Lower bounds from spin-reflection positivity for a complete bipartite graph of 4 and 4 sites in the Hubbard model

The eight sites have one orbital each, and the 16 bonds are 4–5, 1–5, 1–6, 1–7, 1–8, 2–5, 2–6, 2–7, 2–8, 3–5, 3–6, 3–7, 3–8, 4–6, 4–7 and 4–8. The Hamiltonian is H = −t Σ hᵢⱼ + U Σ nᵢ↑nᵢ↓, where hᵢⱼ = Σσ (c†ᵢσ cⱼσ + h.c.) hops along a bond. Here t = 1 and U = 8, so energies are in units of t.

E(M) is the lowest energy of this finite lattice model with eight electrons and Sᶻ = M, that is, with total spin at least M. We certify these energies and the spin gap.

Bounds are rounded outwards (lower ones down, upper ones up), unless marked ≈. Differences and percentages come from the printed numbers.

Sites 1, 2, 3 and 4 form one sublattice, against four in the other, and we start from half the difference, M = 0. Exchange particles and holes for the down spins, with a sign on one sublattice. A state becomes a 70×70 matrix W, indexed by the occupations a of four up electrons and b of four down holes. H acts as L(W) = TW + WT + D∘W, where T is the spinless hopping, ∘ multiplies entries, and D(a, b) = 32 − 8a·b. The cross term is minus a Gram matrix.

Replacing a Hermitian W by |W| can't raise that term and changes no other, so some lowest state has W₀ ⪰ 0 (Lieb). If W ≻ 0 and L(W) ⪰ eW, then E(0) tr(W₀W) = tr(W₀L(W)) ≥ e tr(W₀W). This matrix form of Barta's bound needs only 70×70 factorizations for 4,900 amplitudes. The one-electron levels are ±4 and 0 (six times). W = 1 has L(W) = 2T, so the lowest four give e ≈ 2×(−4.000) = −8.000. The best determinant found gives −3.40819 and a converged Lanczos vector −3.78398. Errors below are measured from the latter, as shares of the correlation energy between the two, 0.37579.

The matrix exp(−βT) is a projected spin-density-wave state, and multiplying its entries by exp(−gD), a Gutzwiller factor, keeps it positive. With tr W² = 1 and δ = 10⁻⁷ added to the diagonal, the largest e and the Rayleigh quotient bracket E(0) (a dash is below −100):

β | g = 0 | g = 0.05 | g = 0.1 | g = 0.2 | g = 0.3
0.1 | [−5.5, −2.7] | [−6.3, −2.0] | [−6.8, −1.4] | [−7.5, −0.6] | [−7.8, −0.3]
0.2 | [−5.7, −3.60] | [−5.2, −3.17] | [−6.0, −2.4] | [−7.1, −1.2] | [−7.6, −0.5]
0.3 | [−18, −3.41] | [−4.56, −3.60] | [−5.5, −3.07] | [−7.0, −1.6] | [−7.6, −0.8]
0.5 | [−88, −2.3] | [−9.0, −3.58] | [−5.1, −3.54] | [−6.9, −2.2] | [−7.6, −1.0]
1 | [–, −1.2] | [−15, −3.17] | [−5.2, −3.66] | [−7.2, −2.5] | [−7.8, −1.3]
2 | [–, −1.0] | [−16, −3.08] | [−5.2, −3.66] | [−7.2, −2.5] | [−7.9, −1.3]

The best lower bound here, at β = 0.3 and g = 0.05, errs by 207%, and the best upper bound, at β = 1 and g = 0.1, by 33%. Lanczos vectors grown from W = 1 needn't be positive, so δ is tuned for their lower bounds.

steps | least eigenvalue of W | δ | E(0) ≥ | error | E(0) ≤ | error
4 | 0.03 | 0.01 | −4.53 | 199% | −3.674 | 29%

After 8 Lanczos steps, W's eigenvalues begin 0.479, 0.479, 0.150, 0.150 and 0.150. With δ = 10⁻⁷ it proves −3.78399 ≤ E(0) ≤ −3.78398, in <0.01 s. Other sectors go the same way.

M | size of W | free electrons | E(M) ≥ | E(M) ≤ | E(M) − E(M − 1)
0 | 70 | −8.000 | −3.7840 | −3.7839 | –
1 | 56 | −8.000 | −3.6285 | −3.6284 | [0.1554, 0.1556]
2 | 28 | −8.000 | −3.2818 | −3.2817 | [0.3466, 0.3468]
3 | 8 | −8.000 | −2.6218 | −2.6217 | [0.6599, 0.6601]
4 | 1 | 0.000 | 0.0000 | 0.0000 | [2.6217, 2.6218]

So the ground state is a singlet, and the lowest state of higher spin is 0.1554 to 0.1556 above it, against 0.000 for free electrons.